Zero-energy scattering off a soft barrier

(a) In three dimensions H = −∇² + V (ħ²/2m = 1), with V = 12 for r < 1 and V = 0 beyond. The regular zero-energy solution with ℓ = 0 has the radial part 1 − a/r outside. Enclose a.
(b) The regular zero-energy solution with ℓ = 1 has the radial part r(1 − a/r³) outside. The rest is as in (a).
(c) The regular zero-energy solution with ℓ = 2 has the radial part r²(1 − a/r⁵) outside. The rest is as in (a).

Bounds are rounded outwards (lower ones down, upper ones up). Gaps and percentages come from the rounded numbers as printed.

(a) Write that part as f. Then f + Kf = 1, where K takes each rⁿ in Vf to (n + 3 − rⁿ⁺²)/((n + 2)(n + 3)). K is positive for the product (f, g) = ∫Vfg r²dr, and a = (1, (1 + K)⁻¹1). The Born terms are mₖ = (1, Kᵏ1).

m₀ = (1, 1) = 4. As K ≥ 0, a ≤ 4.

K1 = 6 − 2r², so m₁ = (1, K1) = 24 − 24/5 = 96/5. Schwinger's a ≥ 2(1, g) − (g, (1 + K)g) with constant g gives a ≥ m₀²/(m₀ + m₁) = 4²/(116/5) = 20/29 > 0.689655.

m₂ = (K1, K1) = 144 − 288/5 + 48/7 = 3264/35. The same step on m₀ − a = (1, K(1 + K)⁻¹1) gives a ≤ m₀ − m₁²/(m₁ + m₂) = 4 − (96/5)²/(3936/35) = 148/205 < 0.721952.

K²1 = 30 − 12r² + 6r⁴/5, so m₃ = (K1, K²1) = 720 − 1584/5 + 1872/35 − 16/5 = 15872/35. With g spanned by 1 and K1, the matrix of 1 + K is M = [[116/5, 3936/35], [3936/35, 19136/35]], and b = (m₀, m₁) gives a ≥ b·M⁻¹b = 20/29 + (−192/1015)²/(11584/7105) = 644/905 > 0.711602.

m₄ = (K²1, K²1) = 3600 − 1728 + 2592/7 − 192/5 + 432/275 = 4245504/1925. Now the matrix of K + K² is M = [[3936/35, 19136/35], [19136/35, 5118464/1925]], and b = (m₁, m₂) gives a ≤ m₀ − b·M⁻¹b = 4 − [672/205 + (−128/1435)²/(188032/236775)] = 36604/51415 < 0.711933.

So 0.711602 ≤ a ≤ 0.711933, a gap of 0.046% of a itself. Numerically (uncertified) a ≈ 0.7118900. On the same scale the lower bounds 0.689655 and 0.711602 miss it by 3.1% and 0.040%, and the upper bounds 4.000000, 0.721952 and 0.711933 by 462%, 1.4% and 0.0060%. The partial sums of the Born series Σ(−1)ᵏmₖ are 4.00, −15.2, 78.1, −375 and 1830, and it diverges, since its terms have begun to grow.

(b) Write that part as rf. Then f + Kf = 1, where K takes each rⁿ in Vf to ((n + 5)/3 − rⁿ⁺²)/((n + 2)(n + 5)). K is positive for the product (f, g) = (1/3)∫Vfg r⁴dr, and a = (1, (1 + K)⁻¹1).

m₀ = (1, 1) = 4/5. As K ≥ 0, a ≤ 4/5 = 0.8.

K1 = 2 − 6r²/5, so m₁ = (1, K1) = 8/5 − 24/35 = 32/35. Schwinger's a ≥ 2(1, g) − (g, (1 + K)g) with constant g gives a ≥ m₀²/(m₀ + m₁) = (4/5)²/(12/7) = 28/75 > 0.3733333.

m₂ = (K1, K1) = 16/5 − 96/35 + 16/25 = 192/175. The same step on m₀ − a = (1, K(1 + K)⁻¹1) gives a ≤ m₀ − m₁²/(m₁ + m₂) = 4/5 − (32/35)²/(352/175) = 148/385 < 0.3844156.

K²1 = 14/5 − 12r²/5 + 18r⁴/35, so m₃ = (K1, K²1) = 112/25 − 816/175 + 304/175 − 432/1925 = 512/385. With g spanned by 1 and K1, the matrix of 1 + K is M = [[12/7, 352/175], [352/175, 4672/1925]], and b = (m₀, m₁) gives a ≥ b·M⁻¹b = 28/75 + (−64/2625)²/(9664/144375) = 404/1057 > 0.3822138.

m₄ = (K²1, K²1) = 784/125 − 192/25 + 96/25 − 1728/1925 + 1296/15925 = 1415168/875875. Now the matrix of K + K² is M = [[352/175, 4672/1925], [4672/1925, 2579968/875875]], and b = (m₁, m₂) gives a ≤ m₀ − b·M⁻¹b = 4/5 − [32/77 + (−128/21175)²/(1815168/105980875)] = 37948/99267 < 0.3822822.

So 0.3822138 ≤ a ≤ 0.3822822, a gap of 0.018% of a itself. Numerically (uncertified) a ≈ 0.38227594. On the same scale the lower bounds 0.3733333 and 0.3822138 miss it by 2.3% and 0.016%, and the upper bounds 0.8000000, 0.3844156 and 0.3822822 by 109%, 0.56% and 0.0016%. The partial sums of the Born series Σ(−1)ᵏmₖ are 0.800, −0.114, 0.983, −0.347 and 1.27, and it diverges, since its terms have begun to grow.

(c) Write that part as r²f. Then f + Kf = 1, where K takes each rⁿ in Vf to ((n + 7)/5 − rⁿ⁺²)/((n + 2)(n + 7)). K is positive for the product (f, g) = (1/5)∫Vfg r⁶dr, and a = (1, (1 + K)⁻¹1).

m₀ = (1, 1) = 12/35. As K ≥ 0, a ≤ 12/35 < 0.342858.

K1 = 6/5 − 6r²/7, so m₁ = (1, K1) = 72/175 − 8/35 = 32/175. Schwinger's a ≥ 2(1, g) − (g, (1 + K)g) with constant g gives a ≥ m₀²/(m₀ + m₁) = (12/35)²/(92/175) = 36/161 > 0.223602.

m₂ = (K1, K1) = 432/875 − 96/175 + 432/2695 = 7104/67375. The same step on m₀ − a = (1, K(1 + K)⁻¹1) gives a ≤ m₀ − m₁²/(m₁ + m₂) = 12/35 − (32/175)²/(19424/67375) = 964/4249 < 0.226877.

K²1 = 162/175 − 36r²/35 + 2r⁴/7, so m₃ = (K1, K²1) = 11664/30625 − 3312/6125 + 144/539 − 144/3185 = 271872/4379375. With g spanned by 1 and K1, the matrix of 1 + K is M = [[92/175, 19424/67375], [19424/67375, 733632/4379375]], and b = (m₀, m₁) gives a ≥ b·M⁻¹b = 36/161 + (−64/12397)²/(584512/62046985) = 2068/9133 > 0.226431.

So 0.226431 ≤ a ≤ 0.226877, a gap of 0.20% of a itself. Numerically (uncertified) a ≈ 0.2264428. On the same scale the lower bounds 0.223602 and 0.226431 miss it by 1.3% and 0.0052%, and the upper bounds 0.342858 and 0.226877 by 51% and 0.19%. The partial sums of the Born series Σ(−1)ᵏmₖ are 0.343, 0.160, 0.265 and 0.203.